Grand potential of free fermions on the dual martini lattice at T = 1

The infinite dual martini lattice has sites A and B in each cell (r₁,r₂). The bonds are A–A(1,0), A–A(0,1), A–A(1,−1), A–B, A–B(−1,0), A–B(0,−1) and their translates, where a bare letter means cell 0. Spinless fermions hop with the one-particle matrix h, whose elements are −1 on every bond, with site energies 0 on A and 2 on B measured from the chemical potential. With Boltzmann's constant 1, bound W = 1/2 − T ln 2 − Ω, where Ω is the grand potential per site.

Bounds are rounded outwards (lower ones down, upper ones up), and the gaps between them come from the printed numbers.

Over h's eigenvalues ε, Ω = ⟨ε⟩/2 − T⟨ln 2cosh(ε/2T)⟩. So W is the mean of g(x) = ln cosh((1/2)√x) over the spectrum of x = h². As a sum of T ln(1 + x/ν²) over Matsubara frequencies ν, g has derivatives of alternating sign. The absolute entries of h map the site weights (2, 1) to (15, 8), at most 8 times as much, so x ≤ 64.

Summing the squares in a row of hᵏ gives the diagonal of h²ᵏ.
At A, h²: 9×1² = 9; h⁴: 9² + 6×3² + 9×2² + 12×1² = 183; h⁶: 6×23² + 18² + 3×15² + 6×10² + 6×8² + 9×4² + 18×3² + 3×2² + 12×1² = 5487; h⁸: 183² + 6×115² + 6×78² + 6×58² + 3×48² + 3×34² + 6×33² + 12×25² + 12×15² + 3×12² + 6×10² + 9×6² + 18×4² + 6×3² + 12×1² = 198351.
At B, h²: 2² + 3×1² = 7; h⁴: 7² + 3×2² + 12×1² = 73; h⁶: 3×15² + 14² + 9×4² + 6×3² + 9×2² + 18×1² = 1123; h⁸: 73² + 3×48² + 3×34² + 6×33² + 6×21² + 6×15² + 3×12² + 6×10² + 15×6² + 6×4² + 18×3² + 12×1² = 28081.

For k = 0, 1, …, the moments mₖ = ⟨xᵏ⟩ begin 1, 8, 128, 3305, 113216, 4384793, 179364905, 7562493632. The means of (64 − x)xᵏ begin 56, 384, 4887, 98304, 2861031, 101261847.

A Gauss, Radau or Lobatto rule replaces the spectrum by a few weighted nodes with the same moments up to order K, fixing none, one or both ends of x's range as nodes. The others are the roots of a polynomial that is orthogonal under the weight which vanishes at those ends. The rule integrates a Hermite interpolant of g, whose remainder has one sign, so rules with a node at 0 give lower bounds and the others upper bounds.
K = 1: Lobatto gives (7/8) g(0) + (1/8) g(64), so W ≥ 0.413.
   Gauss gives g(8), so W ≤ 0.779.
K = 2: Radau gives (1/2) g(0) + (1/2) g(16), so W ≥ 0.662.
   Radau gives (49/50) g(48/7) + (1/50) g(64) ≈ 0.673 + 0.066, so W ≤ 0.739.
K = 3: Lobatto gives 0.4035 g(0) + 0.5885 g(1629/128) + 0.007980 g(64) ≈ 0 + 0.658 + 0.026, so W ≥ 0.684.
   Gauss, from the roots of 64x² − 2281x + 10056, gives 0.8877 g(5.154) + 0.1123 g(30.49) ≈ 0.480 + 0.233, so W ≤ 0.713.
K = 4: Radau, from the roots of 8x² − 384x + 2839, gives (791/2839) g(0) + 0.6738 g((96 − √3538)/4) + 0.04754 g((96 + √3538)/4) ≈ 0 + 0.5830 + 0.1153, so W ≥ 0.6983.
   Radau, from the roots of 42072x² − 1209472x + 4621989, gives 0.83074 g(4.5378) + 0.16593 g(24.210) + 0.0033295 g(64) ≈ 0.4023 + 0.2944 + 0.0110, so W ≤ 0.7077.
K = 5: Lobatto, from the roots of x² − 44.58573x + 311.4231, gives 0.2612 g(0) + 0.681243 g(8.67124) + 0.05666905 g(35.91449) + 0.0008990 g(64) ≈ 0 + 0.565760 + 0.130666 + 0.002973, so W ≥ 0.6993.
   Gauss, from the roots of 331429x³ − 18538712x² + 211354987x − 413257605, gives 0.5422 g(2.465) + 0.42180 g(12.283) + 0.03600 g(41.19) ≈ 0.1523 + 0.4593 + 0.0906, so W ≤ 0.7022.

Gaps are relative to the last row's midpoint, W ≈ 0.701, and some odd K are skipped.
K | W ≥ | W ≤ | gap/W
6 | 0.7003 | 0.7015 | 0.17%
7 | 0.70051 | 0.70090 | 0.056%
8 | 0.70072 | 0.70086 | 0.020%
10 | 0.700784 | 0.700803 | 0.0027%
12 | 0.7007903 | 0.7007932 | 0.00041%
14 | 0.70079101 | 0.70079142 | 5.8×10⁻⁵%
These rules and 20 exact moments took 0.1 s. The high-temperature series begins 1 − 2/3 + 661/576 − 30073/10080 ≈ −1.503, with growing terms from the second on. At K = 8, knowing only x ≤ 128 gives W ≤ 0.70088, and having no ceiling W ≤ 0.70090, which multiply the gap by 1.1 and 1.3.

The derivatives of ½√x tanh(√x/2T) and of √x alternate too. At K = 14, the first gives the energy −0.5826279 ≤ ⟨H − μN⟩ ≤ −0.5826227 per site, hence for the entropy s = (⟨H − μN⟩ − Ω)/T, 0.3113102 ≤ s ≤ 0.3113160. The second gives −0.752 ≤ Ω ≤ −0.732 at T = 0.